Moment hierarchy for the transverse-field Ising ferromagnet on a six-coordinated tetragonal net, J = (−0.5, −0.2, −1), h = 3.5

Spins 1/2 with Pauli matrices X, Y, Z sit on an infinite six-coordinated tetragonal net. Its 3D cell has four sites (A1 to A4), and A4(0,0,1) is A4 shifted by (0,0,1) cells. Each cell's twelve bonds form three symmetry classes:
class 1, J₁ = −0.5: A1–A4, A1–A4(0,0,1), A2–A3, A2–A3(0,0,1) (making chains)
class 2, J₂ = −0.2: A1–A1(1,0,0), A2–A2(0,1,0), A3–A3(0,1,0), A4–A4(1,0,0) (making chains)
class 3, J₃ = −1: A1–A2, A1–A3(0,−1,0), A2–A4(1,0,1), A3–A4(1,1,0) (making chains)
H = Σ J ZᵢZⱼ − h Σ Xᵢ counts each bond once, with h = 3.5. Bound the ground-state energy per site, e.

Bounds and proved ranges are rounded outwards (lower ends down, upper ends up). Gaps and percentages come from the printed numbers.

Let z₁, z₂, z₃ be the means of ⟨ZZ⟩ over each class and x that of ⟨X⟩ over the sites. Then e = −0.5 z₁ − 0.2 z₂ − z₃ − 3.5 x. A site's X term anticommutes with its half of its bonds, of norm 1.7. Their squares add, so e ≥ −√(3.5² + 1.7²) ≥ −3.8911.

Any state bounds e from above. These repeat a unit along the given cell vectors, perhaps with commuting or disjoint gates on top, so that interval arithmetic can evaluate them on the infinite lattice.
optimized unit | repeated by | e ≤
four unentangled spins | (1,0,0) (0,1,0) (0,0,1) | −3.5 + 10⁻⁶
four spins with 12 commuting gates exp(−iθSᶻSᶻ), one a bond, in local axes | (1,0,0) (0,1,0) (0,0,1) | −3.5894
one 16-site cluster | (1,1,−1) (1,0,1) (0,2,0) | −3.5682
one 16-site cluster joined by three 4-site and one 3-site gate | (1,1,−1) (1,0,1) (0,2,0) | −3.5810

The matrix ⟨P†Q⟩ over any list of operators is positive semidefinite in every state. A ground state averaged over symmetries keeps its energy, so entries can be equated under translations and 8 point operations, and many vanish or coincide by spin symmetries and time reversal. Optimizing over the remaining entries, or moments, is a semidefinite program, whose dual certificate is verified in interval arithmetic. The list is centred on A1, with 1 included, and reach is the sum of an operator's sites' distances from the centre, in bonds. For example, with A1, A4, A1(1,0,0), A2 as sites 0 to 3, the matrix's real part includes
P \ Q | Z₀ | Z₁ | Z₂ | Z₃ | iY₀
Z₀ | 1 | z₁ | z₂ | z₃ | x
Z₁ | z₁ | 1 | ⟨Z₁Z₂⟩ | ⟨Z₁Z₃⟩ | 0
Z₂ | z₂ | ⟨Z₁Z₂⟩ | 1 | ⟨Z₂Z₃⟩ | 0
Z₃ | z₃ | ⟨Z₁Z₃⟩ | ⟨Z₂Z₃⟩ | 1 | 0
iY₀ | x | 0 | 0 | 0 | 1

rung | operators added (how many) | moments | e ≥ | relative gap to −3.5894 | uncertified z₁, z₂, z₃, x | seconds
1 | X, Y, Z to reach 1 (21); H's own bond strings to reach 1 (6) | 47 | −3.6412 | 1.4% | 0.19, 0.16, 0.25, 0.93 | <0.1
2 | X, Y, Z to reach 2 (81); H's own bond strings to reach 3 (36) | 499 | −3.6016 | 0.34% | 0.11, 0.07, 0.17, 0.96 | 0.2
3 | other Pauli strings on bonds to reach 1 (48) | 958 | −3.5994 | 0.28% | 0.10, 0.06, 0.16, 0.96 | 0.6
4 | X, Y, Z to reach 3 (237) | 2234 | −3.5963 | 0.19% | 0.08, 0.04, 0.15, 0.97 | 6

Starting from rung 3's −3.5994, each group of operators is either dropped or extended by one shell, and the extensions' gains were used to choose rung 4:
operators | e ≥ if dropped | next reach (how many) | moments | e ≥ if extended
X, Y, Z | −3.6299 | 3 (237) | 2234 | −3.5963
H's own bond strings | −3.5994 | 5 (126) | 2213 | −3.5994
other Pauli strings on bonds | −3.6016 | not run | – | –
Dropping X, Y, Z costs most, 0.0305 or 305% of that rung's gap. Of the extensions that were run, that of X, Y, Z gains most, 0.0031 or 31% of that rung's gap.

Rung 4 raises the −3.8911 found by hand to −3.5963, with a separate certificate that isn't printed. So −3.5963 ≤ e ≤ −3.5894, which is 0.0894 to 0.0963 below the unentangled state's −3.5. Quantum Monte Carlo on 1536 sites at temperature 1/10 gives an uncertified −3.5963 ± 0.0014. Minimizing and maximizing a mean under rung 3 and e ≤ −3.5894 bounds it too.
symmetry-averaged mean | rung 4, uncertified | best trial state | proved range
z₁ | 0.084 | 0.067 | 0.034 to 0.173
z₂ | 0.044 | 0.027 | −0.008 to 0.138
z₃ | 0.154 | 0.135 | not run
x | 0.969 | 0.976 | 0.930 to 0.985
ZZ on A1–A3 (2 steps) | 0.031 | not run | −0.012 to 0.125
ZZ on A1–A4(1,0,0) (2 steps) | 0.046 | not run | −0.010 to 0.143
ZZ on A1–A1(0,1,0) (3 steps) | 0.013 | not run | −0.060 to 0.131
ZZ on A1–A3(−1,0,0) (3 steps) | 0.012 | not run | not run
ZZ on A1–A4(0,1,0) (4 steps) | 0.009 | not run | not run

At other values of h, rung 3 and a state with commuting gates, its repeating unit and angles chosen afresh for each row, give these bounds, beside the rung's uncertified means:
h | e ≥ | e ≤ | relative gap | z₁ | z₂ | z₃ | x | ZZ on A1–A3
0.5 | −1.7370 | −1.7368 | 0.012% | 0.98 | 0.98 | 0.98 | 0.15 | 0.98
1.5 | −2.0434 | −2.0357 | 0.38% | 0.78 | 0.78 | 0.79 | 0.47 | 0.78
2.5 | −2.6839 | −2.6568 | 1.0% | 0.36 | 0.33 | 0.41 | 0.81 | 0.33
4.5 | −4.5742 | −4.5703 | 0.085% | 0.06 | 0.03 | 0.12 | 0.98 | 0.02
5.5 | −5.5599 | −5.5579 | 0.036% | 0.05 | 0.02 | 0.09 | 0.99 | 0.01
7.5 | −7.5435 | −7.5427 | 0.011% | 0.03 | 0.01 | 0.07 | 0.99 | 0.01